H₆⁵⁺ as a triangle with its edges' midpoints, lowest π state: a lower bound from the local energy, built term by term

An electron moves around these fixed nuclei, with positions (x, y, z) in bohr:
  1: charge 1 at (2.31, 0, 0)
  2: charge 1 at (−1.15, 2, 0)
  3: charge 1 at (−1.15, −2, 0)
  4: charge 1 at (0.58, 1, 0)
  5: charge 1 at (−1.15, 0, 0)
  6: charge 1 at (0.58, −1, 0)
E is the lowest level that is odd in z. In atomic units, without the constant repulsion between the nuclei, H = −∇²/2 + V, where V is the sum over the nuclei of −(charge)/(distance from the nucleus). The lowest such state is χ = z times a positive function, as it has no nodes beyond those that its symmetry forces. Since ∇²χ = 0, ∇²(χf) = χΔf, where Δf = ∇²f + 2∇χ·∇f/χ.
A variational calculation with many Gaussians gives E ≈ −1.9030 (computed). The task is to prove a lower bound without a basis set.

Terms that are alike share a coefficient, and are written as sums:
  Σ is over all the nuclei
  Σ_A is over nuclei 1, 2 and 3
  Σ_B is over nuclei 4, 5 and 6
  Σ_K is over the pairs (1, 4), (1, 6), (2, 4), (2, 5), (3, 5) and (3, 6), 2.0 apart
  Σ_L is over the pairs (4, 5), (4, 6) and (5, 6), 2.0 apart
  Σ_T is over the triples (1, 4, 6), (2, 4, 5) and (3, 5, 6)
  Σ_U is over the triple (4, 5, 6)
Inside a sum, a, b and d are the electron's distances from the first, second and third nucleus. So |∇a| = 1 and Δa = 4/a, and c = ∇a·∇b is the cosine of the angle between the directions to the two nuclei. Also r² = x² + y² + z².

The local energy of φ = χ exp(−S) is
  W = Hφ/φ = V + ΔS/2 − |∇S|²/2.
For any state ψ of this symmetry, integration by parts gives ⟨ψ|H − W|ψ⟩ = ∫|∇ψ − ψ∇φ/φ|²/2 ≥ 0, so E ≥ inf W (Barta's inequality). Here S must be finite inside the region. It may have cusps, but no kink across a surface, which would add a delta function to W. W is concave in the coefficients of S, so optimizing them is a convex problem with one constraint for each configuration, and only a few constraints are active. Adding a multiple of f to S changes W at the rate Δf/2 − ∇S·∇f. It can raise the best bound by at most its coefficient times the sum of these rates, weighted by the active constraints' Lagrange multipliers. Limits are for ε → 0⁺. Where W diverges, the constraint is that its leading coefficient is not negative, and the rates are those of that coefficient. The rates use the printed coefficients. Multipliers and optimized values are only computed. The multipliers add up to 1, apart from those where W diverges, and negligible ones are left out. “Proved” means that W ≥ the bound was verified for all configurations by interval arithmetic on boxes, with 1/r as a coordinate far away, and with each pole bounded through its coefficient. Proved bounds are rounded down, and the gaps and their percentages come from the bounds and E as printed.

Start with S = α Σ_A(a) + β Σ_B(a), a product of orbitals on all the nuclei. W's poles at the nuclei must not be negative, so α ≥ 1/2 and β ≥ 1/2. But far away all the ∇a are parallel, so |∇S|² tends to at least 9, and the best bound is only −9/2. S needs each cusp only near its own nucleus.

Each new term comes from a scan of simple ones, with additive constants sized from the variational calculation. Every candidate in turn is added, with all the coefficients roughly optimized, and one is picked by how close its bound comes to the computed E, with a penalty for a long formula. The other candidates shown are sampled afterwards, favouring those that gain, but leaving out any that beat it or nearly tie. Pairs of the candidates shown are tried too, though some may be skipped. A pair is kept only if it looks clearly better than those tried that include the term picked and have no tiny coefficient. The search also tries dropping a term that it added earlier, or changing any additive constant in it. These tries are reported only when they are adopted.

Round 1. About 120 candidates are tried for a term γf, including these:
  f = Σ_K(1/(10 + ab)), Δf = Σ_K(−4a/(b(10 + ab)²) − 4b/(a(10 + ab)²) − 2c/(10 + ab)² + 2a²/(10 + ab)³ + 2b²/(10 + ab)³ + 4abc/(10 + ab)³).
  f = ln(0.5 Σ_A(exp(−a)) + Σ_B(exp(−a))).
  f = Σ_K(1/(3 + ab)), Δf = Σ_K(−4a/(b(3 + ab)²) − 4b/(a(3 + ab)²) − 2c/(3 + ab)² + 2a²/(3 + ab)³ + 2b²/(3 + ab)³ + 4abc/(3 + ab)³).
  f = Σ_A(1/(1 + a²)), Δf = Σ_A(8a²/(1 + a²)³ − 10/(1 + a²)²).
  f = Σ_U(abd/(a + b + d)³).
With all the coefficients optimized again:
  f | best γ | bound
  Σ_K(1/(10 + ab)) | −18 | −2.084
  ln(0.5 Σ_A(exp(−a)) + Σ_B(exp(−a))) | −0.56 | −1.928
  Σ_K(1/(3 + ab)) | −2.1 | −2.122
  Σ_A(1/(1 + a²)) | no gain (meaning under about 1% of what is left to gain)
  Σ_U(abd/(a + b + d)³) | 8.2 | −2.297
Keep ln(0.5 Σ_A(exp(−a)) + Σ_B(exp(−a))), so that S = α Σ_A(a) + β Σ_B(a) + γ ln(0.5 Σ_A(exp(−a)) + Σ_B(exp(−a))).
With γ = −0.56, β = 0.13 and α = 0.258, E ≥ −1.929 is proved, which leaves a gap of 0.026 to the computed E.
At the optimum, the active constraints are:
  (1) (2.2, 1.6, 0), 1.6 from nucleus 1: multiplier 0.59
  (2) (0, 0, 0.9), 1.5 from nuclei 4, 5 and 6: multiplier 0.41

Round 2. About 110 candidates are tried for a term δf, including these:
  f = √(1 + r²), Δf = 5/√(1 + r²) − r²/((1 + r²)√(1 + r²)).
  f = Σ_T(ln(a² + b² + d²)).
  f = Σ_A(ln(10 + a²)), Δf = Σ_A(10/(10 + a²) − 4a²/(10 + a²)²).
  f = Σ_K(ab/(5 + a + b)), Δf = Σ_K(4a/(b(5 + a + b)) + 4b/(a(5 + a + b)) + 2c/(5 + a + b) − 2a(3 + c)/(5 + a + b)² − 2b(3 + c)/(5 + a + b)² + 4ab(1 + c)/(5 + a + b)³).
With all the coefficients optimized again:
  f | rates at (1), (2) | weighted sum | best δ | bound
  √(1 + r²) | −0.621, 1.13 | 0.097 | 0.099 | −1.9236
  Σ_T(ln(a² + b² + d²)) | −1.2, 1.9 | 0.071 | 0.012 | −1.9279
  Σ_A(ln(10 + a²)) | −0.28, 0.51 | 0.044 | 0.32 | −1.9198
  Σ_K(ab/(5 + a + b)) | −0.987, 1.56 | 0.057 | 0.14 | −1.9242
Keep Σ_A(ln(10 + a²)), so that S = α Σ_A(a) + β Σ_B(a) + γ ln(0.5 Σ_A(exp(−a)) + Σ_B(exp(−a))) + δ Σ_A(ln(10 + a²)).
With δ = 0.3, γ = −0.56, β = 0.122 and α = 0.18, E ≥ −1.9201 is proved, which leaves a gap of 0.017.
At the optimum, the active constraints are:
  (1) (2.1, 1.4, 0), 1.4 from nucleus 1: multiplier 0.42
  (2) (0, 0, 2.1), 2.4 from nuclei 4, 5 and 6: multiplier 0.38
  (3) (0, 0, 0), 1.2 from nuclei 4, 5 and 6: multiplier 0.18
  (4) (2.9, 0, 0), 0.59 from nucleus 1: multiplier 0.02

Round 3. About 100 candidates are tried for a term ηf, including these:
  f = 1/Σ(a), for which, with m for the sum, ∇m = Σ((1)∇a), Δm = Σ(4/a) and Δf = 2|∇m|²/m³ − Δm/m².
  f = Σ_L(ln(3 + ab)), Δf = Σ_L(4a/(b(3 + ab)) + 4b/(a(3 + ab)) + 2c/(3 + ab) − a²/(3 + ab)² − b²/(3 + ab)² − 2abc/(3 + ab)²).
  f = Σ_L(1/(10 + ab)), Δf = Σ_L(−4a/(b(10 + ab)²) − 4b/(a(10 + ab)²) − 2c/(10 + ab)² + 2a²/(10 + ab)³ + 2b²/(10 + ab)³ + 4abc/(10 + ab)³).
One more from the sample is left out, because its weighted sum of rates is unreliable.
With all the coefficients optimized again:
  f | rates at (1), (2), (3), (4) | weighted sum | best η | bound
  1/Σ(a) | 0.011, 0.011, −0.072, 0.012 | −0.0039 | −0.50 | −1.9180
  Σ_L(ln(3 + ab)) | −0.72, −0.71, 2.3, −1.3 | −0.18 | −0.026 | −1.9165
  Σ_L(1/(10 + ab)) | 0.026, 0.027, −0.079, 0.047 | 0.0079 | 0.83 | −1.9153
Keep Σ_L(1/(10 + ab)), so that S = α Σ_A(a) + β Σ_B(a) + γ ln(0.5 Σ_A(exp(−a)) + Σ_B(exp(−a))) + δ Σ_A(ln(10 + a²)) + η Σ_L(1/(10 + ab)).
With η = 0.8, δ = 0.3, γ = −0.5674, β = 0.1334 and α = 0.182, E ≥ −1.9159 is proved, which leaves a gap of 0.013.
At the optimum, the active constraints are:
  (1) (0.01, 0, 1.86), 2.2 from nuclei 4, 5 and 6: multiplier 0.62
  (2) (1.9, 1.2, 0), 1.3 from nuclei 1 and 4: multiplier 0.23
  (3) (0, 0, 1), 1.5 from nuclei 4, 5 and 6: multiplier 0.13
  (4) (0.65, 1.12, 0), 0.14 from nucleus 4: multiplier 0.02

Round 4. About 90 candidates are tried for a term ζf, including these:
  f = ln(Σ(a)), for which, with m for the sum, ∇m = Σ((1)∇a), Δm = Σ(4/a) and Δf = Δm/m − |∇m|²/m².
  f = Σ_B(√(10 + a²)), Δf = Σ_B(5/√(10 + a²) − a²/((10 + a²)√(10 + a²))).
  f = Σ_L((a − b)⁴), Δf = Σ_L(16(a − b)³/a − 16(a − b)³/b + 24(1 − c)(a − b)²).
  f = Σ_K(a/(2 + b)), Δf = Σ_K(4/(a(2 + b)) − 4a/(b(2 + b)²) − 2c/(2 + b)² + 2a/(2 + b)³).
  f = Σ_A(√(10 + a²)), Δf = Σ_A(5/√(10 + a²) − a²/((10 + a²)√(10 + a²))).
Two more from the sample are left out, because their weighted sums of rates are unreliable.
With all the coefficients optimized again:
  f | rates at (1), (2), (3), (4) | weighted sum | best ζ | bound
  ln(Σ(a)) | −0.099, −0.065, 0.25, 1.1 | −0.022 | −0.035 | −1.9146
  Σ_B(√(10 + a²)) | −0.031, −0.27, 1.3, 0.86 | 0.10 | 0.0096 | −1.9146
  Σ_L((a − b)⁴) | 0.00022, −27, 0.00043, −820 | −23 | −0.00029 | −1.9114
  Σ_K(a/(2 + b)) | −0.018, 0.35, −0.078, −10 | −0.14 | −0.023 | −1.9143
  Σ_A(√(10 + a²)) | −0.078, −0.089, 1.0, 0.79 | 0.077 | 0.013 | −1.9146
Keep Σ_L((a − b)⁴), so that S = α Σ_A(a) + β Σ_B(a) + γ ln(0.5 Σ_A(exp(−a)) + Σ_B(exp(−a))) + δ Σ_A(ln(10 + a²)) + η Σ_L(1/(10 + ab)) + ζ Σ_L((a − b)⁴).
With ζ = −0.0003, η = 1.4, δ = 0.32, γ = −0.565, β = 0.147 and α = 0.174, E ≥ −1.9116 is proved, which leaves a gap of 0.0086.
At the optimum, the active constraints are:
  (1) (1, 0, 0.5), 1.2 from nuclei 4 and 6: multiplier 0.3
  (2) (0, 0, 2.4), 2.7 from nuclei 4, 5 and 6: multiplier 0.27
  (3) (3.5, 0, 0), 1.2 from nucleus 1: multiplier 0.21
  (4) (0, 0, 1.4), 1.8 from nuclei 4, 5 and 6: multiplier 0.2
  (5) (1.7, 1, 0), 1.1 from nucleus 4: multiplier 0.02

Round 5. About 80 candidates are tried for a term κf, including these:
  f = Σ_L(ln(a² + b²)), Δf = Σ_L(20/(a² + b²) − 4a²/(a² + b²)² − 4b²/(a² + b²)² − 8abc/(a² + b²)²).
  f = Σ_U(1/(a + b + d)).
  f = Σ_K((a − b)²/(a + b)²), Δf = Σ_K(8(a − b)/(a(a + b)²) − 8(a − b)/(b(a + b)²) + 4(1 − c)/(a + b)² − 8(a − b)²/(a(a + b)³) − 8(a − b)²/(b(a + b)³) + 12(1 + c)(a − b)²/(a + b)⁴).
  f = Σ_A(√(10 + a²)).
  f = Σ_K((a − b)⁴), Δf = Σ_K(16(a − b)³/a − 16(a − b)³/b + 24(1 − c)(a − b)²).
One more from the sample is left out, because its weighted sum of rates is unreliable.
With all the coefficients optimized again:
  f | rates at (1), (2), (3), (4), (5) | weighted sum | best κ | bound
  Σ_L(ln(a² + b²)) | 3.5, −1.5, −1.9, 0.45, −0.43 | 0.33 | 0.0077 | −1.9092
  Σ_U(1/(a + b + d)) | −0.094, 0.039, 0.033, 0.0085, 0.021 | −0.0086 | −0.20 | −1.9104
  Σ_K((a − b)²/(a + b)²) | 0.34, 0.14, 0.096, 0.22, 0.23 | 0.21 | 0.0049 | −1.9107
  Σ_A(√(10 + a²)) | 1.2, −0.75, −1.7, 0.53, 0.30 | −0.088 | −0.047 | −1.9097
  Σ_K((a − b)⁴) | −35, 7.1, −59, 17, −34 | −18 | −0.00048 | −1.9073
Keep Σ_K((a − b)⁴), so that S = α Σ_A(a) + β Σ_B(a) + γ ln(0.5 Σ_A(exp(−a)) + Σ_B(exp(−a))) + δ Σ_A(ln(10 + a²)) + η Σ_L(1/(10 + ab)) + ζ Σ_L((a − b)⁴) + κ Σ_K((a − b)⁴).
With κ = −0.0005, ζ = −0.0006, η = 1.4, δ = 0.36, γ = −0.511, β = 0.158 and α = 0.1685, E ≥ −1.9075 is proved, which leaves a gap of 0.0045.
At the optimum, the active constraints are:
  (1) (0, 0, 1.27), 1.7 from nuclei 4, 5 and 6: multiplier 0.517
  (2) (2, 1.6, 2), 2.5 from nucleus 4: multiplier 0.24
  (3) (0.57, 0.98, 0.91), 0.91 from nucleus 4: multiplier 0.14
  (4) (2.8, 0, 0), 0.49 from nucleus 1: multiplier 0.07
  (5) (0, 0, 2.6), 2.8 from nuclei 4, 5 and 6: multiplier 0.03
  (6) (1.9, 0.9, 0), 0.99 from nucleus 1: multiplier 0.003

Round 6. About 80 candidates are tried for a term νf, including these:
  f = Σ_K((a − b)²/(a + b)²).
  f = Σ_L(1/(a + b)), Δf = Σ_L(−4/(a(a + b)²) − 4/(b(a + b)²) + 4(1 + c)/(a + b)³).
  f = Σ_K((a − b)³), Δf = Σ_K(−12a²/b + 48a + 12b²/a − 48b − 12ac + 12bc).
  f = Σ_U(1/(a + b + d)).
  f = Σ_L(ln(a² + b²)).
With all the coefficients optimized again:
  f | rates at (1), (2), (3), (4), (5), (6) | weighted sum | best ν | bound
  Σ_K((a − b)²/(a + b)²) | 0.20, 0.089, −0.17, −2.7, 0.11, −0.098 | −0.085 | no gain
  Σ_L(1/(a + b)) | −0.0012, 0.15, −0.069, 0.19, 0.17, 0.11 | 0.044 | 0.0063 | −1.9071
  Σ_K((a − b)³) | 9.5, 1.1, 0.19, 62, 4.9, −7.2 | 9.7 | 0.00050 | −1.9061
  Σ_U(1/(a + b + d)) | −0.0077, 0.033, −0.013, 0.041, 0.038, 0.024 | 0.0062 | 0.019 | −1.9072
  Σ_L(ln(a² + b²)) | 1.03, −1.71, 0.713, −1.82, −1.59, −0.591 | 0.045 | no gain
Keep Σ_K((a − b)³), so that S = α Σ_A(a) + β Σ_B(a) + γ ln(0.5 Σ_A(exp(−a)) + Σ_B(exp(−a))) + δ Σ_A(ln(10 + a²)) + η Σ_L(1/(10 + ab)) + ζ Σ_L((a − b)⁴) + κ Σ_K((a − b)⁴) + ν Σ_K((a − b)³).
With ν = 0.0005, κ = −0.0004, ζ = −0.0006, η = 1.2, δ = 0.33, γ = −0.518, β = 0.1514 and α = 0.1779, E ≥ −1.9062 is proved, which leaves a gap of 0.0032.

In all, S = 0.1779 Σ_A(a) + 0.1514 Σ_B(a) − 0.518 ln(0.5 Σ_A(exp(−a)) + Σ_B(exp(−a))) + 0.33 Σ_A(ln(10 + a²)) + 1.2 Σ_L(1/(10 + ab)) − 0.0006 Σ_L((a − b)⁴) − 0.0004 Σ_K((a − b)⁴) + 0.0005 Σ_K((a − b)³)
gives E ≥ −1.9062. The gap is 0.17% of the binding energy, −E.